A lower bound worked in full for H₂PCl with P–H at 2.4 Å, (4e, 4o)

The model geometry is Cs, with these bond lengths in Å: P–Cl 2.08; each P–H 1.43. Angles: H1–P–H2 92°, H1–P–Cl 97°. From there P–H1 and P–H2 are set to 2.4 Å, the pieces moving rigidly. H is the Coulomb Hamiltonian of 4 electrons in the 4 natural orbitals of a ¹A′ CASSCF/def2-SVP solution, with 15 inner orbitals (12 a′, 3 a″) kept full.

Orbitals (Cs labels; main atomic weights):
1 (a′): σ(P–H); P 3p 49%, H 1s 49%
2 (a″): σ(P–H); H 1s 51%, P 3p 47%
3 (a′): σ*(P–H); H 1s 50%, P 3p 46%
4 (a″): σ*(P–H); P 3p 49%, H 1s 49%

With E_pq = Σ_σ a†_pσ a_qσ, and leaving out the constant energy of the nuclei and inner orbitals, H = Σ h_pq E_pq + ½ Σ (pq|rs)(E_pq E_rs − δ_qr E_ps). The integrals below, rounded to whole millihartrees (mEh), define this finite model, whose lower bounds say nothing about the continuum. Those not related to them by permutation symmetry are zero.
h₁₁ = −1196, h₂₂ = −1203, h₃₃ = −1072, h₄₄ = −1058, h₁₃ = 43, h₂₄ = 38
(11|11) = 311, (22|22) = 314, (33|33) = 336, (44|44) = 328, (11|22) = 301, (11|33) = 318, (11|44) = 303, (22|33) = 309, (22|44) = 315, (33|44) = 315
(12|12) = 79, (13|13) = 95, (14|14) = 60, (23|23) = 62, (24|24) = 98, (34|34) = 79
(11|13) = −6, (11|24) = 7, (12|14) = 56, (12|23) = 57, (12|34) = 76, (13|22) = 10, (13|24) = 84, (13|33) = −7, (13|44) = 2, (14|23) = 60, (14|34) = 58, (22|24) = 1, (23|34) = 58, (24|33) = 7, (24|44) = −10

Enclose its lowest singlet energy E by a trial state and a certificate short enough to check.

Energy bounds are rounded outwards (lower ones down, upper ones up), and floors on eigenvalues and the certificate's constant are rounded down. Gaps come from the printed energies.

The determinant Φ with occupations |2200⟩ has E₀ = 2h₁₁ + 2h₂₂ + (11|11) + (22|22) + 4(11|22) − 2(12|12) = −3127. These orthogonal functions have its spin:
E₄₂²Φ/2, with coupling to Φ (24|24) = 98, lies −2h₂₂ + 2h₄₄ − (22|22) + (44|44) − 4(11|22) + 4(11|44) + 2(12|12) − 2(14|14) = 350 above it
E₃₁²Φ/2, with coupling to Φ (13|13) = 95, lies −2h₁₁ + 2h₃₃ − (11|11) + (33|33) − 4(11|22) + 4(22|33) + 2(12|12) − 2(23|23) = 339 above it
E₃₂E₄₁Φ, with squared norm 4 and coupling to Φ −2(13|24) + 4(14|23) = 72
E₃₁²E₄₂²Φ/4, with coupling to Φ 0
On Φ and these, H − E₀ has the lower triangle [0; 98, 350; 95, 0, 339; 72, −320, −320, 1622; 0, 95, 98, 72, 633]. The coefficients 1, −0.37, −0.38, −0.16, 0.12 give E ≤ −3127 − 117.1934/1.3981 ≤ −3210.82. Full CI, which is numerically exact, gives E ≤ −3250.451, so the correlation energy E₀ − E is 123.451 mEh.

On 4 electrons, H is a sum over pairs of K = (h + h′)/3 + v, where h and h′ act on the pair's two electrons and v is their repulsion. A singlet has on average 3 singlet and 3 triplet pairs. Each costs at least K's lowest eigenvalue for its spin (the D condition). The normalized pair 11 has 2×(−1196)/3 + 311 = −486.3, and 12 has (−1196 − 1203)/3 + 301 ± 79. Here are K's blocks, as rounded lower triangles, each with a floor on its eigenvalues that was proved by exact elimination.
Singlet 11, 13, 22, 24, 33, 44: [−486.3; 11.8, −343.0; 79.0, 80.6, −488.0; 79.2, 136.0, 19.3, −340.7; 95.0, 10.4, 62.0, 82.0, −378.7; 60.0, 82.0, 98.0, 3.8, 79.0, −377.3] ≥ −600.3
Singlet 12, 14, 23, 34: [−419.7; 75.7, −388.3; 81.3, 160.0, −387.3; 144.0, 74.3, 77.7, −316.0] ≥ −548.1
Triplet 12, 14, 23, 34: [−577.7; −36.3, −508.3; 32.7, −8.0, −511.3; 24.0, −41.7, 38.3, −474.0] ≥ −601.8
Triplet 13, 24: [−533.0; 16.0, −536.7] ≥ −551.0
So E ≥ −3×600.3 − 3×601.8 = −3606.3, a gap of 288% of the correlation energy.

Holes give the Q condition. The full shell has the Fock elements F₁₁ = −1196 + 311 + 2×301 − 79 + 2×318 − 95 + 2×303 − 60 = 725, F₂₂ = −1203 + 314 + 2×301 − 79 + 2×309 − 62 + 2×315 − 98 = 722, F₃₃ = −1072 + 336 + 2×318 − 95 + 2×309 − 62 + 2×315 − 79 = 912, F₄₄ = −1058 + 328 + 2×303 − 60 + 2×315 − 98 + 2×315 − 79 = 899, F₁₃ = −61 and F₂₄ = −57, and the energy tr(h + F) = −1271. Its 4 holes have −F for h and the same repulsion, and form 3 singlet and 3 triplet pairs.
Singlet 11, 13, 22, 24, 33, 44: [−172.3; 20.3, −132.7; 79.0, 80.6, −167.3; 79.2, 136.0, 28.3, −127.3; 95.0, 18.9, 62.0, 82.0, −272.0; 60.0, 82.0, 98.0, 12.7, 79.0, −271.3] ≥ −387.2
Singlet 12, 14, 23, 34: [−102.3; 82.0, −178.3; 87.3, 160.0, −173.7; 144.0, 80.3, 84.0, −209.7] ≥ −336.1
Triplet 12, 14, 23, 34: [−260.3; −30.0, −298.3; 26.7, −8.0, −297.7; 24.0, −35.7, 32.0, −367.7] ≥ −390.8
Triplet 13, 24: [−322.7; 16.0, −323.3] ≥ −339.1
So E ≥ −1271 − 3×387.2 − 3×390.8 = −3605.0, a gap of 287%.

Subtracting squares first does better. Let γ_pq = ⟨E_pq⟩ and Γ_pq,rs = Σ_στ ⟨a†_pσ a†_qτ a_sτ a_rσ⟩ = Γ_qp,sr = Γ_rs,pq in a real state, so that ⟨H⟩ = Σ h_pq γ_pq + ½ Σ (pr|qs) Γ_pq,rs. ‖B‖² is ⟨B†B⟩ summed over any spin components, P†_pq = a†_p↑a†_q↓ + a†_q↑a†_p↓ (one term if p = q), and σ_pq = a†_p σ a_q with Pauli's matrices.
s₁ = ‖P†₁₂ + 0.72P†₁₄ + 0.71P†₂₃ + 0.47P†₃₄‖² = 4.4868 − 1.5184γ₁₁ − 1.5041γ₂₂ − 0.725γ₃₃ − 0.7393γ₄₄ − 2.0968γ₁₃ − 2.1074γ₂₄ + Γ₁₂,₁₂ + Γ₁₂,₂₁ + 0.5184Γ₁₄,₁₄ + 0.5184Γ₁₄,₄₁ + 0.5041Γ₂₃,₂₃ + 0.5041Γ₂₃,₃₂ + 0.2209Γ₃₄,₃₄ + 0.2209Γ₃₄,₄₃ + 1.44Γ₁₂,₁₄ + 1.42Γ₁₂,₂₃ + 1.42Γ₁₂,₃₂ + 0.94Γ₁₂,₃₄ + 1.44Γ₁₂,₄₁ + 0.94Γ₁₂,₄₃ + 1.0224Γ₁₄,₂₃ + 1.0224Γ₁₄,₃₂ + 0.6768Γ₁₄,₃₄ + 0.6768Γ₁₄,₄₃ + 0.6674Γ₂₃,₃₄ + 0.6674Γ₂₃,₄₃
s₂ = ‖P†₂₂ + 0.95P†₁₁ + 0.42P†₄₄ + 0.39P†₃₃‖² = 2.231 − 0.9025γ₁₁ − γ₂₂ − 0.1521γ₃₃ − 0.1764γ₄₄ + 0.45125Γ₁₁,₁₁ + 0.5Γ₂₂,₂₂ + 0.07605Γ₃₃,₃₃ + 0.0882Γ₄₄,₄₄ + 0.95Γ₁₁,₂₂ + 0.3705Γ₁₁,₃₃ + 0.399Γ₁₁,₄₄ + 0.39Γ₂₂,₃₃ + 0.42Γ₂₂,₄₄ + 0.1638Γ₃₃,₄₄
s₃ = ‖E₁₃ + 0.97E₂₄ + 0.55E₄₂ + 0.54E₃₁‖² = 0.2916γ₁₁ + 0.3025γ₂₂ + γ₃₃ + 0.9409γ₄₄ + 1.2916Γ₁₃,₃₁ + 1.2434Γ₂₄,₄₂ + 1.08Γ₁₁,₃₃ + 2.1476Γ₁₂,₃₄ + 2.534Γ₁₄,₃₂ + 1.067Γ₂₂,₄₄
s₄ = ‖P†₂₂ + 0.89P†₁₃ + 0.77P†₂₄ + 0.27P†₄₄‖² = 3.8429 − 0.7921γ₁₁ − 1.5929γ₂₂ − 0.7921γ₃₃ − 0.6658γ₄₄ − 1.9558γ₂₄ + 0.7921Γ₁₃,₁₃ + 0.7921Γ₁₃,₃₁ + 0.5Γ₂₂,₂₂ + 0.5929Γ₂₄,₂₄ + 0.5929Γ₂₄,₄₂ + 0.03645Γ₄₄,₄₄ + 1.78Γ₁₃,₂₂ + 1.3706Γ₁₃,₂₄ + 1.3706Γ₁₃,₄₂ + 0.4806Γ₁₃,₄₄ + 1.54Γ₂₂,₂₄ + 0.27Γ₂₂,₄₄ + 0.4158Γ₂₄,₄₄
s₅ = ‖P†₂₄ + 0.95P†₁₁ + 0.72P†₁₃ + 0.28P†₃₃‖² = 4.0177 − 1.4209γ₁₁ − γ₂₂ − 0.5968γ₃₃ − γ₄₄ − 1.7712γ₁₃ + 0.45125Γ₁₁,₁₁ + 0.5184Γ₁₃,₁₃ + 0.5184Γ₁₃,₃₁ + Γ₂₄,₂₄ + Γ₂₄,₄₂ + 0.0392Γ₃₃,₃₃ + 1.368Γ₁₁,₁₃ + 1.9Γ₁₁,₂₄ + 0.266Γ₁₁,₃₃ + 1.44Γ₁₃,₂₄ + 0.4032Γ₁₃,₃₃ + 1.44Γ₁₃,₄₂ + 0.56Γ₂₄,₃₃
s₆ = ‖E₁₄ + 0.73E₃₄ + 0.39E₂₁‖² = 0.1521γ₁₁ + 1.5329γ₄₄ + 0.1521Γ₁₂,₂₁ + Γ₁₄,₄₁ + 0.5329Γ₃₄,₄₃ + 0.78Γ₁₁,₂₄ + 0.5694Γ₁₃,₂₄ + 1.46Γ₁₄,₄₃
s₇ = ‖P†₂₃ − 0.97P†₁₂ + 0.6P†₁₄ − 0.35P†₃₄‖² = 4.8468 − 1.3009γ₁₁ − 1.9409γ₂₂ − 1.1225γ₃₃ − 0.4825γ₄₄ + 2.36γ₁₃ + 1.864γ₂₄ + 0.9409Γ₁₂,₁₂ + 0.9409Γ₁₂,₂₁ + 0.36Γ₁₄,₁₄ + 0.36Γ₁₄,₄₁ + Γ₂₃,₂₃ + Γ₂₃,₃₂ + 0.1225Γ₃₄,₃₄ + 0.1225Γ₃₄,₄₃ − 1.164Γ₁₂,₁₄ − 1.94Γ₁₂,₂₃ − 1.94Γ₁₂,₃₂ + 0.679Γ₁₂,₃₄ − 1.164Γ₁₂,₄₁ + 0.679Γ₁₂,₄₃ + 1.2Γ₁₄,₂₃ + 1.2Γ₁₄,₃₂ − 0.42Γ₁₄,₃₄ − 0.42Γ₁₄,₄₃ − 0.7Γ₂₃,₃₄ − 0.7Γ₂₃,₄₃
s₈ = ‖σ₁₁ + 0.92σ₂₂‖² = 3γ₁₁ + 2.5392γ₂₂ − 3Γ₁₁,₁₁ − 1.84Γ₁₂,₁₂ − 3.68Γ₁₂,₂₁ − 2.5392Γ₂₂,₂₂
s₉ = ‖P†₁₄ − 0.76P†₂₃ − 0.16P†₁₂ − 0.05P†₃₄‖² = 3.2114 − 1.0256γ₁₁ − 0.6032γ₂₂ − 0.5801γ₃₃ − 1.0025γ₄₄ − 0.1432γ₁₃ + 0.244γ₂₄ + 0.0256Γ₁₂,₁₂ + 0.0256Γ₁₂,₂₁ + Γ₁₄,₁₄ + Γ₁₄,₄₁ + 0.5776Γ₂₃,₂₃ + 0.5776Γ₂₃,₃₂ + 0.0025Γ₃₄,₃₄ + 0.0025Γ₃₄,₄₃ − 0.32Γ₁₂,₁₄ + 0.2432Γ₁₂,₂₃ + 0.2432Γ₁₂,₃₂ + 0.016Γ₁₂,₃₄ − 0.32Γ₁₂,₄₁ + 0.016Γ₁₂,₄₃ − 1.52Γ₁₄,₂₃ − 1.52Γ₁₄,₃₂ − 0.1Γ₁₄,₃₄ − 0.1Γ₁₄,₄₃ + 0.076Γ₂₃,₃₄ + 0.076Γ₂₃,₄₃

In ⟨H⟩ − 73.3s₁ − 66s₂ − 22s₃ − 42s₄ − 33s₅ − 14.5s₆ − 9s₇ − 2.1s₈ − s₉, these coefficients change:
constant: −4.4868×73.3 − 2.231×66 − 3.8429×42 − 4.0177×33 − 4.8468×9 − 3.2114×1 ≥ −816.95
γ₁₁: −1196 + 1.5184×73.3 + 0.9025×66 − 0.2916×22 + 0.7921×42 + 1.4209×33 − 0.1521×14.5 + 1.3009×9 − 3×2.1 + 1.0256×1 ≈ −947.17
γ₂₂: −1203 + 1.5041×73.3 + 66 − 0.3025×22 + 1.5929×42 + 33 + 1.9409×9 − 2.5392×2.1 + 0.6032×1 ≈ −920.76
γ₃₃: −1072 + 0.725×73.3 + 0.1521×66 − 22 + 0.7921×42 + 0.5968×33 + 1.1225×9 + 0.5801×1 ≈ −967.17
γ₄₄: −1058 + 0.7393×73.3 + 0.1764×66 − 0.9409×22 + 0.6658×42 + 33 − 1.5329×14.5 + 0.4825×9 + 1.0025×1 ≈ −968.79
γ₁₃: 86 + 2.0968×73.3 + 1.7712×33 − 2.36×9 + 0.1432×1 ≈ 277.05
γ₂₄: 76 + 2.1074×73.3 + 1.9558×42 − 1.864×9 − 0.244×1 ≈ 295.6
Γ₁₁,₁₁: 155.5 − 0.45125×66 − 0.45125×33 + 3×2.1 ≈ 117.13
Γ₁₂,₁₂: 301 − 73.3 − 0.9409×9 + 1.84×2.1 − 0.0256×1 ≈ 223.07
Γ₁₂,₂₁: 79 − 73.3 − 0.1521×14.5 − 0.9409×9 + 3.68×2.1 − 0.0256×1 ≈ 2.73
Γ₁₃,₁₃: 318 − 0.7921×42 − 0.5184×33 ≈ 267.62
Γ₁₃,₃₁: 95 − 1.2916×22 − 0.7921×42 − 0.5184×33 ≈ 16.21
Γ₁₄,₁₄: 303 − 0.5184×73.3 − 0.36×9 − 1 ≈ 260.76
Γ₁₄,₄₁: 60 − 0.5184×73.3 − 14.5 − 0.36×9 − 1 ≈ 3.26
Γ₂₂,₂₂: 157 − 0.5×66 − 0.5×42 + 2.5392×2.1 ≈ 108.33
Γ₂₃,₂₃: 309 − 0.5041×73.3 − 9 − 0.5776×1 ≈ 262.47
Γ₂₃,₃₂: 62 − 0.5041×73.3 − 9 − 0.5776×1 ≈ 15.47
Γ₂₄,₂₄: 315 − 0.5929×42 − 33 ≈ 257.1
Γ₂₄,₄₂: 98 − 1.2434×22 − 0.5929×42 − 33 ≈ 12.74
Γ₃₃,₃₃: 168 − 0.07605×66 − 0.0392×33 ≈ 161.69
Γ₃₄,₃₄: 315 − 0.2209×73.3 − 0.1225×9 − 0.0025×1 ≈ 297.7
Γ₃₄,₄₃: 79 − 0.2209×73.3 − 0.5329×14.5 − 0.1225×9 − 0.0025×1 ≈ 53.98
Γ₄₄,₄₄: 164 − 0.0882×66 − 0.03645×42 ≈ 156.65
Γ₁₁,₁₃: −12 − 1.368×33 ≈ −57.14
Γ₁₁,₂₂: 79 − 0.95×66 = 16.3
Γ₁₁,₂₄: 112 − 1.9×33 − 0.78×14.5 = 37.99
Γ₁₁,₃₃: 95 − 0.3705×66 − 1.08×22 − 0.266×33 ≈ 38.01
Γ₁₁,₄₄: 60 − 0.399×66 ≈ 33.67
Γ₁₂,₁₄: 14 − 1.44×73.3 + 1.164×9 + 0.32×1 ≈ −80.76
Γ₁₂,₂₃: 114 − 1.42×73.3 + 1.94×9 − 0.2432×1 ≈ 27.13
Γ₁₂,₃₂: 20 − 1.42×73.3 + 1.94×9 − 0.2432×1 ≈ −66.87
Γ₁₂,₃₄: 168 − 0.94×73.3 − 2.1476×22 − 0.679×9 − 0.016×1 ≈ 45.72
Γ₁₂,₄₁: 112 − 1.44×73.3 + 1.164×9 + 0.32×1 ≈ 17.24
Γ₁₂,₄₃: 120 − 0.94×73.3 − 0.679×9 − 0.016×1 ≈ 44.97
Γ₁₃,₂₂: 114 − 1.78×42 = 39.24
Γ₁₃,₂₄: 152 − 1.3706×42 − 1.44×33 − 0.5694×14.5 ≈ 38.66
Γ₁₃,₃₃: −14 − 0.4032×33 ≈ −27.31
Γ₁₃,₄₂: 120 − 1.3706×42 − 1.44×33 ≈ 14.91
Γ₁₃,₄₄: 116 − 0.4806×42 ≈ 95.81
Γ₁₄,₂₃: 152 − 1.0224×73.3 − 1.2×9 + 1.52×1 ≈ 67.78
Γ₁₄,₃₂: 168 − 1.0224×73.3 − 2.534×22 − 1.2×9 + 1.52×1 ≈ 28.03
Γ₁₄,₃₄: 4 − 0.6768×73.3 + 0.42×9 + 0.1×1 ≈ −41.73
Γ₁₄,₄₃: 116 − 0.6768×73.3 − 1.46×14.5 + 0.42×9 + 0.1×1 ≈ 49.1
Γ₂₂,₂₄: 2 − 1.54×42 = −62.68
Γ₂₂,₃₃: 62 − 0.39×66 = 36.26
Γ₂₂,₄₄: 98 − 0.42×66 − 1.067×22 − 0.27×42 ≈ 35.47
Γ₂₃,₃₄: 116 − 0.6674×73.3 + 0.7×9 − 0.076×1 ≈ 73.3
Γ₂₃,₄₃: 14 − 0.6674×73.3 + 0.7×9 − 0.076×1 ≈ −28.7
Γ₂₄,₃₃: 116 − 0.56×33 = 97.52
Γ₂₄,₄₄: −20 − 0.4158×42 ≈ −37.46
Γ₃₃,₄₄: 79 − 0.1638×66 ≈ 68.19
Sharing each, unrounded, among its equal moments gives new integrals, and a new K.
Singlet 11, 13, 22, 24, 33, 44: [−397.19; 24.89, −354.28; 16.30, 27.75, −397.18; 26.86, 26.79, 25.35, −360.01; 38.01, 45.99, 36.26, 68.96, −321.41; 33.67, 67.75, 35.47, 43.18, 68.19, −332.56] ≥ −414.19
Singlet 12, 14, 23, 34: [−396.84; 17.51, −374.63; 26.31, 47.90, −351.37; 45.35, 49.86, 71.57, −293.64] ≥ −414.14
Triplet 12, 14, 23, 34: [−402.30; 0.27, −381.15; 0.83, 19.87, −382.31; 0.38, 0.76, 1.73, −401.59] ≥ −402.51
Triplet 13, 24: [−386.70; 11.87, −385.49] ≥ −397.99
So E ≥ −816.95 − 3×414.19 − 3×402.51 = −3267.05, a gap of 13%, and with the short trial state −3267.05 ≤ E ≤ −3210.82.

What each square buys, with the weights optimized afresh each time:
square | E ≥ with those up to it | E ≥ with all but it
s₁ | −3411.6 | −3450.2
s₂ | −3351.5 | −3363.7
s₃ | −3332.5 | −3336.6
s₄ | −3303.2 | −3318.2
s₅ | −3288.0 | −3301.0
s₆ | −3281.3 | −3276.7
s₇ | −3274.2 | −3281.3
s₈ | −3266.0 | −3274.2
s₉ | −3266.0 | −3266.0

A semidefinite program over all squares of aa, a†a† and a†a (DQG) certifies −3253.01 (a gap of 2.1%, in 0.07 s). Adding T1 and T2′, the sums of two squares of cubic operators whose three-electron terms cancel, gives −3250.528 (a gap of 0.062%, in 0.2 s).